Li²⁺ in a spherical cavity: Temple and Lehmann bounds

In atomic units, H = −½∇² − 3/r acts in the 3D continuum region r < 2, with ψ = 0 at r = 2. Enclose E, the second level with ℓ = 1. Levels are counted within that sector.

Bounds, including intermediate ones, are rounded outwards (lower ones down, upper ones up). Gaps and percentages come from the printed numbers.

If E < ρ ≤ E₃, the third level, then (H − E)(H − ρ) ≥ 0. That gives Temple's E ≥ ⟨H⟩ − variance/(ρ − ⟨H⟩) whenever ⟨H⟩ < ρ. Removing the wall at r = 2 lowers every level, to the Coulomb level n = 1 + 3 = 4, so E₃ ≥ −3²/(2·4²) ≥ −0.2813. A share 0.28 of the kinetic energy holds −3/r above its level n = 2, −1.125/0.28. The other 0.72 sees the empty cavity, whose third level exceeds 14.86, so E₃ ≥ 0.72·14.86 − 1.125/0.28 ≥ 6.681. The tangent 3/r ≤ (27/32)/r² + 8/3 turns the empty cavity's Bessel order 3/2 into 3/4. That function's third positive zero exceeds 9.801, so E₃ ≥ 9.801²/8 − 8/3 ≥ 9.340. Rounding down, take ρ = 9.3.

Put r = 2x and write the radial function as r f(x). On 0 < x < 1,
  Hf = [−x f″ − 4f′ − 12f]/(8x).
The measure is x⁴ dx, and f needs f(1) = 0. The first three basis functions are
  f₁ = 1 − x,  Hf₁ = −1/x + 3/2
  f₂ = x − x²,  Hf₂ = −(1/2)/x − 1/4 + (3/2)x
  f₃ = x² − x³,  Hf₃ = −5/4 + (3/4)x + (3/2)x²
i, j | ⟨fᵢ, fⱼ⟩ | ⟨fᵢ, Hfⱼ⟩ | ⟨Hfᵢ, Hfⱼ⟩
1, 1 | 1/105 | 0 | 1/30
1, 2 | 1/168 | 1/420 | 1/24
2, 2 | 1/252 | 1/240 | 23/420
1, 3 | 1/252 | 1/336 | 13/280
2, 3 | 1/360 | 1/224 | 71/1120
3, 3 | 1/495 | 1/210 | 17/224

The 2×2 secular equation 5ε² − 24ε − 12 = 0 has roots −0.45657 and 5.2566 (rounded up), so E ≤ 5.2566. Lehmann's vector, which maximizes the Temple bound, is near
  f = 5f₁ + f₂ = 5 − 4x − x²,
  Hf = −(11/2)/x + 29/4 + (3/2)x,
with ⟨H⟩ = 141/1520 ≈ 0.0928 and variance 4.318. Subtracting 4.318/9.207 ≈ 0.4690 gives E ≥ −0.377.
The 3×3 secular equation 32ε³ − 576ε² + 1494ε + 891 = 0 has roots −0.49808, 3.8045 and 14.694 (rounded up), so E ≤ 3.8045. Lehmann's vector is near
  f = 18f₁ − 49f₂ + 28f₃ = 18 − 67x + 77x² − 28x³,
  Hf = (13/2)/x + 17/4 − (105/2)x + 42x²,
with ⟨H⟩ = 5313/1388 ≈ 3.8278 and variance 0.4372. Subtracting 0.4372/5.472 ≈ 0.0799 gives E ≥ 3.7479.

More polynomials close the gap, which is given relative to Δ = E₃ − E ≈ 6.95:
functions | Ritz upper | Temple with Ritz's vector | Lehmann lower | gap/Δ | seconds
2 | 5.3 | −4.3 | −0.4 | 0.82 | 0.002
3 | 3.805 | 3.651 | 3.753 | 0.0075 | 0.003
4 | 3.804 | 3.691 | 3.753 | 0.0073 | 0.004
5 | 3.79370 | 3.79027 | 3.79282 | 1.3e-4 | 0.004
7 | 3.7935853 | 3.7935737 | 3.7935811 | 6.0e-7 | 0.007
9 | 3.7935850899 | 3.7935850797 | 3.7935850863 | 5.2e-10 | 0.01

The lower bound that each floor gives, with three functions (the last is min Hψ/ψ for a polynomial with two nodes):
floor | ρ | Lehmann
free atom | −0.2813 | no bound
shared kinetic energy | 6.681 | 3.6891
inverse-square tangent | 9.34 | 3.7535
local energy | 10.73 | 3.7680
At ρ = 9.3, raising the lower bound from 3.753 to 3.7935850863 closes 78% of the 3-function gap.

Local-energy bounds on the lowest level at four values of ℓ:
ℓ | lower | upper
0 | −4.4935 | −4.4934
1 | −0.5001 | −0.4999
2 | 1.6230 | 1.6231
3 | 3.7935 | 3.7936
So E lies above the lowest levels of ℓ = 0, 1 and 2.